Choosing moments to bound the energy of triafulvalene in the Hubbard model

The molecule is C₆H₄, with the SMILES C1=CC1=C1C=C1. Its six carbons, numbered in that order, have one π orbital each, and the seven bonds are 1–2–3–4–5–6, 1–3 and 4–6. The Hamiltonian is H = −t Σ hᵢⱼ + U Σ nᵢ↑nᵢ↓, where hᵢⱼ = Σσ (c†ᵢσ cⱼσ + h.c.) hops along a bond. Here t = 1 and U = 6, so energies are in units of t.

E₀ is the lowest energy of this finite lattice model with six π electrons. Which of nine families of constraints raise a lower bound on it most cheaply?

Bounds are rounded outwards (lower ones down, upper ones up). Unless stated otherwise, gaps and percentages come from the printed numbers.

The Hückel levels are −2.414, −1.732, 0.414, 1 (twice) and 1.732, so six free electrons close a shell below a gap of 0.586, at a total of −7.46. With the interaction, the best determinant found, which breaks spin symmetry with |n↑ − n↓| up to 0.94, gives E₀ ≤ −1.676, and a Lanczos vector of spin 0 over 400 determinants gives E₀ ≤ −2.465. Their difference, 0.789, serves as the correlation energy.

A ground state makes the matrix ⟨A†B⟩ positive semidefinite for A, B in any list of operators, and has ⟨A†(Σnᵢ − 6)⟩ = 0, so the least ⟨H⟩ under these conditions is a lower bound. The first list has 1, cᵢσ, nᵢ, nᵢ↑nᵢ↓, cᵢ↑cᵢ↓, the spins Sᵢ and their adjoints. Averaging over spin rotations and the eight permutations of the atoms that preserve H leaves 36 unknown moments, and the bound is −7.124. No state has the optimal moments found. They make atom 1 empty, single and double with probabilities p₀ = 0.000, p₁ = 1.000 and p₂ = 0.000, for which Cauchy–Schwarz limits √(⟨h₁₂⟩² + ⟨h₁₃⟩²) to √(8p₁)(√p₀ + √p₂) = 0.00, yet they have √(1.591² + 0.621²) = 1.71.

At atom 3 the equations of motion are
  [c₃↑, H] = −c₁↑ − c₂↑ − c₄↑ + 6n₃↓c₃↑,
  [n₃↓c₃↑, H] = 6n₃↓c₃↑ − (n₃↓c₁↑ − S⁻₃c₁↓ + c†₁↓c₃↑c₃↓) − (n₃↓c₂↑ − S⁻₃c₂↓ + c†₂↓c₃↑c₃↓) − (n₃↓c₄↑ − S⁻₃c₄↓ + c†₄↓c₃↑c₃↓).
They suggest some of these nine candidates, each taken together with adjoints, spin-rotated images and i ↔ j:
- Hubbard operators: nᵢ↓cᵢ↑ on the 6 atoms
- spin-flip hops: c†ᵢ↑cⱼ↓ on the 7 bonds
- triplet pairs: cᵢ↑cⱼ↑ on the 7 bonds
- spin-dressed electrons: Sᶻᵢcⱼ↑ + S⁻ᵢcⱼ↓ on the 7 bonds
- charge-dressed electrons: nᵢcⱼ↑ on the 7 bonds
- electron triples: cᵢ↑cᵢ↓cⱼ↑ on the 7 bonds
- assisted hops: Σσ (nᵢ,−σ − ½)c†ᵢσ cⱼσ on the 7 bonds
- distant hops: c†ᵢσ cₖσ′ on the 4 pairs i, k two bonds apart
- two-site density matrices: ρ ⪰ 0 on the 7 bonds

Each round tries every candidate left. The table gives the share of the remaining gap that it closes, and in brackets the moments that it adds. Of those that close at least 2% and a third of the round's largest share, the best per added moment is kept. A row ends when its family is kept. We stop after six rounds. Figures for sets whose bounds aren't printed use unrounded values.

candidate | round 1 | round 2 | round 3 | round 4 | round 5 | round 6
Hubbard operators | 77% (12) | 65% (5)
spin-flip hops | 1% (22) | 22% (18) | 6% (18) | 12% (14) | 3% (21) | 5% (16)
triplet pairs | 0% (4) | 13% (4) | <0.1% (4) | 0% (4) | 0% (2) | 0% (0)
spin-dressed electrons | 0% (35) | 25% (28) | 76% (36)
charge-dressed electrons | 68% (34) | 33% (27) | 16% (35) | 27% (47) | 23% (44)
electron triples | 0% (32) | 13% (26) | 6% (26) | 1% (23) | 1% (22) | 0% (20)
assisted hops | 71% (70) | 48% (63) | 23% (62) | 1% (59) | 8% (80) | 8% (66)
distant hops | 7% (18) | 13% (18) | 3% (16) | 14% (12)
two-site density matrices | 56% (7)

round | added | moments | largest block | seconds for the kept set | E₀ ≥ | gap/correlation energy
1 | two-site density matrices | 43 | 4 | 0.09 | −4.503 | 258%
2 | Hubbard operators | 48 | 4 | 0.1 | −3.187 | 92%
3 | spin-dressed electrons | 84 | 8 | 0.2 | −2.640 | 22%
4 | distant hops | 96 | 8 | 0.2 | −2.616 | 19%
5 | charge-dressed electrons | 140 | 12 | 0.2 | −2.581 | 15%
6 | spin-flip hops | 156 | 12 | 0.3 | −2.575 | 14%

The spin-dressed electrons work together with the two-site density matrices: they raise the bound by under 0.001 in round 1, but by 0.510 in round 2. Once the two-site density matrices are in, the gain from charge-dressed electrons falls from 3.189 to 0.682. Leaving one family out of the final set multiplies its gap by 1.01 (two-site density matrices), 5.7 (Hubbard operators), 5.1 (spin-dressed electrons), 1.06 (distant hops), 1.34 (charge-dressed electrons) and 1.05 (spin-flip hops).

Here are some uncertified moments of the optima found, beside the symmetry-averaged trial state's. Some spin correlations are left out.

moment | round 1 | round 2 | round 6 | trial state
⟨n₁⟩ | 1.000 | 0.998 | 0.990 | 0.982
⟨n₃⟩ | 1.000 | 1.004 | 1.021 | 1.037
⟨n₁↑n₁↓⟩ | 0.063 | 0.051 | 0.047 | 0.045
⟨n₃↑n₃↓⟩ | 0.063 | 0.075 | 0.077 | 0.085
⟨h₁₂⟩ | 1.001 | 0.902 | 0.927 | 1.101
⟨h₁₃⟩ | 0.862 | 0.618 | 0.448 | 0.312
⟨h₃₄⟩ | 1.329 | 1.035 | 0.976 | 1.109
⟨S₁·S₂⟩ | – | – | −0.537 | −0.650
⟨S₁·S₃⟩ | – | – | −0.116 | −0.004
⟨S₃·S₄⟩ | – | – | −0.498 | −0.613

The mean occupations per one-electron orbital, each rounded on its own, are:

level | round 1 | round 2 | round 6 | trial state
−2.414 | 1.972 | 1.803 | 1.705 | 1.690
−1.732 | 1.994 | 1.701 | 1.595 | 1.562
0.414 | 1.029 | 1.164 | 1.251 | 1.441
1.000 | 0.499 | 0.547 | 0.526 | 0.431
1.732 | 0.006 | 0.238 | 0.396 | 0.444

With the multipliers checked in interval arithmetic, the families kept give −2.575 ≤ E₀ ≤ −2.465. For other values of U, here is the bracket with the first list and Hubbard operators, and the share of it that one more family closes.

U | 1 | 2 | 4 | 8 | 16
E₀ ≤ | −6.074 | −4.952 | −3.383 | −1.911 | −0.988
E₀ ≥ | −6.259 | −5.483 | −4.340 | −2.911 | −1.656
spin-flip hops | 0% | 0% | 0% | 0% | 0%
triplet pairs | 0% | 0% | 0% | 0% | 0%
spin-dressed electrons | 87% | 88% | 84% | 84% | 86%
charge-dressed electrons | 60% | 40% | 30% | 25% | 18%
electron triples | 0% | 0% | 0% | 0% | 0%
assisted hops | 16% | 31% | 40% | 48% | 54%
distant hops | 0% | 0% | 0% | 0% | 0%
two-site density matrices | 29% | 30% | 30% | 32% | 33%